A wire network of seven cells at flux 3/10 per square

1 2 3 ·
4 2 5 5
6 2 5 5
6 7 5 5

Equal digits mark the unit squares of one cell, and thin wires follow the cells' outlines. With f = 3/10 flux quanta per square, bound the lowest eigenvalue λ of (−i d/ds − a)², where a is the vector potential along a wire and junctions are Kirchhoff. In a superconductor, λ sets the Little–Parks shift of Tc.

Bounds are rounded outwards (lower ones down, upper ones up). Percentages come from the printed bounds.

From the picture's lower left corner, the junctions are at A(1, 4), B(2, 4), C(0, 3), D(1, 3), E(2, 3), F(3, 3), G(0, 2), H(1, 2), I(1, 1), J(2, 1), K(1, 0), L(2, 0). A ring of length P whose flux is δ from an integer costs at least (2πδ/P)². Share out each wire's kinetic energy among rings:

cells enclosed | wires | P | flux | level | share | share×level ≥
1 | AC AD CD | 4 | 3/10 | 9π²/400 | 1/4 | 0.0555
3 | BE BF EF | 4 | 3/10 | 9π²/400 | 1/4 | 0.0555
4 | CD CG DH GH | 4 | 3/10 | 9π²/400 | 1/4 | 0.0555
6 | GH GK HI IK | 6 | 3/5 | 4π²/225 | 1/4 | 0.0438
7 | IJ IK JL KL | 4 | 3/10 | 9π²/400 | 1/4 | 0.0555
2, 5 | AB AD BE DH EF FL HI IJ JL | 14 | 27/10 | 9π²/4900 | 1/4 | 0.0045
1, 2, 4 | AB AC BE CG EJ GH HI IJ | 10 | 3/2 | π²/100 | 1/4 | 0.0246
3, 5, 7 | BE BF EJ FL IJ IK KL | 14 | 12/5 | 4π²/1225 | 1/4 | 0.0080
1, 2, 3, 4, 5, 6, 7 | AB AC BF CG FL GK KL | 16 | 9/2 | π²/256 | 1/2 | 0.0192

No wire's shares may exceed 1 in all, and each wire collects share×level from every ring through it. The phase θ is for later.

wire | cells beside it | ℓ | θ = 2πf∫x dy | share used | cost per probability
AB | 2 | 1 | 0 | 1 | 0.0045 + 0.0246 + 0.0192 = 0.0483
AC | 1 | 2 | 0 | 1 | 0.0555 + 0.0246 + 0.0192 = 0.0993
AD | 1, 2 | 1 | −3π/5 | 1/2 | 0.0555 + 0.0045 = 0.0600
BE | 2, 3 | 1 | −6π/5 | 1 | 0.0555 + 0.0045 + 0.0246 + 0.0080 = 0.0926
BF | 3 | 2 | −9π/5 | 1 | 0.0555 + 0.0080 + 0.0192 = 0.0827
CD | 1, 4 | 1 | 0 | 1/2 | 0.0555 + 0.0555 = 0.1110
CG | 4 | 1 | 0 | 1 | 0.0555 + 0.0246 + 0.0192 = 0.0993
DH | 2, 4 | 1 | −3π/5 | 1/2 | 0.0555 + 0.0045 = 0.0600
EF | 3, 5 | 1 | 0 | 1/2 | 0.0555 + 0.0045 = 0.0600
EJ | 2, 5 | 2 | −12π/5 | 1/2 | 0.0246 + 0.0080 = 0.0326
FL | 5 | 6 | −36π/5 | 1 | 0.0045 + 0.0080 + 0.0192 = 0.0317
GH | 4, 6 | 1 | 0 | 3/4 | 0.0555 + 0.0438 + 0.0246 = 0.1239
GK | 6 | 3 | 0 | 3/4 | 0.0438 + 0.0192 = 0.0630
HI | 2, 6 | 1 | −3π/5 | 3/4 | 0.0438 + 0.0045 + 0.0246 = 0.0729
IJ | 2, 7 | 1 | 0 | 1 | 0.0555 + 0.0045 + 0.0246 + 0.0080 = 0.0926
IK | 6, 7 | 1 | −3π/5 | 3/4 | 0.0438 + 0.0555 + 0.0080 = 0.1073
JL | 5, 7 | 1 | −6π/5 | 1/2 | 0.0555 + 0.0045 = 0.0600
KL | 7 | 1 | 0 | 1 | 0.0555 + 0.0080 + 0.0192 = 0.0827

The cheapest wire bounds the whole, so λ ≥ 0.0317, set by FL. From above, London's trial state has constant modulus. If its phase winds (0, 1, 0, 0, 2, 1, 0) times around the cells, its loop currents 2πj obey Kirchhoff's equations, with lengths as resistances and winding − flux as the source:

4j₁ − j₂ − j₄ = −3/10
−j₁ + 8j₂ − j₃ − j₄ − 2j₅ − j₆ − j₇ = 1 − 9/10
−j₂ + 4j₃ − j₅ = −3/10
−j₁ − j₂ + 4j₄ − j₆ = −3/10
−2j₂ − j₃ + 10j₅ − j₇ = 2 − 9/5
−j₂ − j₄ + 6j₆ − j₇ = 1 − 3/5
−j₂ − j₅ − j₆ + 4j₇ = −3/10

Thus j ≈ (−0.10774, −0.02971, −0.08285, −0.10127, −0.00170, 0.03238, −0.07476), and Σj×(right side) ≈ 0.1196. Times 4π², over the total length 28, this gives λ ≤ 0.1687. The windings (1, 1, 0, 0, 2, 1, 0) give the next-lowest value, 0.2730.

Solving on each wire gives an exact count. The levels below k² number Σ⌊kℓ/π⌋ plus the negative pivots of the Hermitian matrix with diagonal Σ cot kℓ and off-diagonals −Σexp(iθ)/sin kℓ.

Here every kℓ is below π, so only the pivots count.

k | pivots, A to L | count
0.3275 | 7.19, 5.84, 6.73, 5.88, 5.42, 1.73, 4.76, 5.56, 7.09, 4.77, 4.63, 0.0011 | 0
0.3276 | 7.19, 5.84, 6.73, 5.87, 5.42, 1.72, 4.76, 5.55, 7.09, 4.77, 4.63, −0.0036 | 1

The count gives 0.107256 ≤ λ ≤ 0.107322. The rings reach 30% of that upper bound, and London's exceeds it by 57%.

The three methods at this and other fields:

flux f | rings' bound, best shares | λ | London's bound | windings
1/20 | 0.0241 | 0.0463 to 0.0464 | 0.0526 | (0, 0, 0, 0, 0, 0, 0)
1/10 | 0.0401 | 0.0767 to 0.0768 | 0.0903 | (0, 0, 0, 0, 1, 0, 0)
1/5 | 0.0379 | 0.0957 to 0.0958 | 0.151 | (0, 1, 0, 0, 1, 1, 0)
3/10 | 0.0342 | 0.107256 to 0.107322 | 0.169 | (0, 1, 0, 0, 2, 1, 0)
2/5 | 0.0434 | 0.148 to 0.149 | 0.299 | (1, 1, 0, 0, 3, 1, 0)
1/2 | 0.0627 | 0.138 to 0.139 | 0.335 | (0, 2, 0, 1, 3, 1, 0)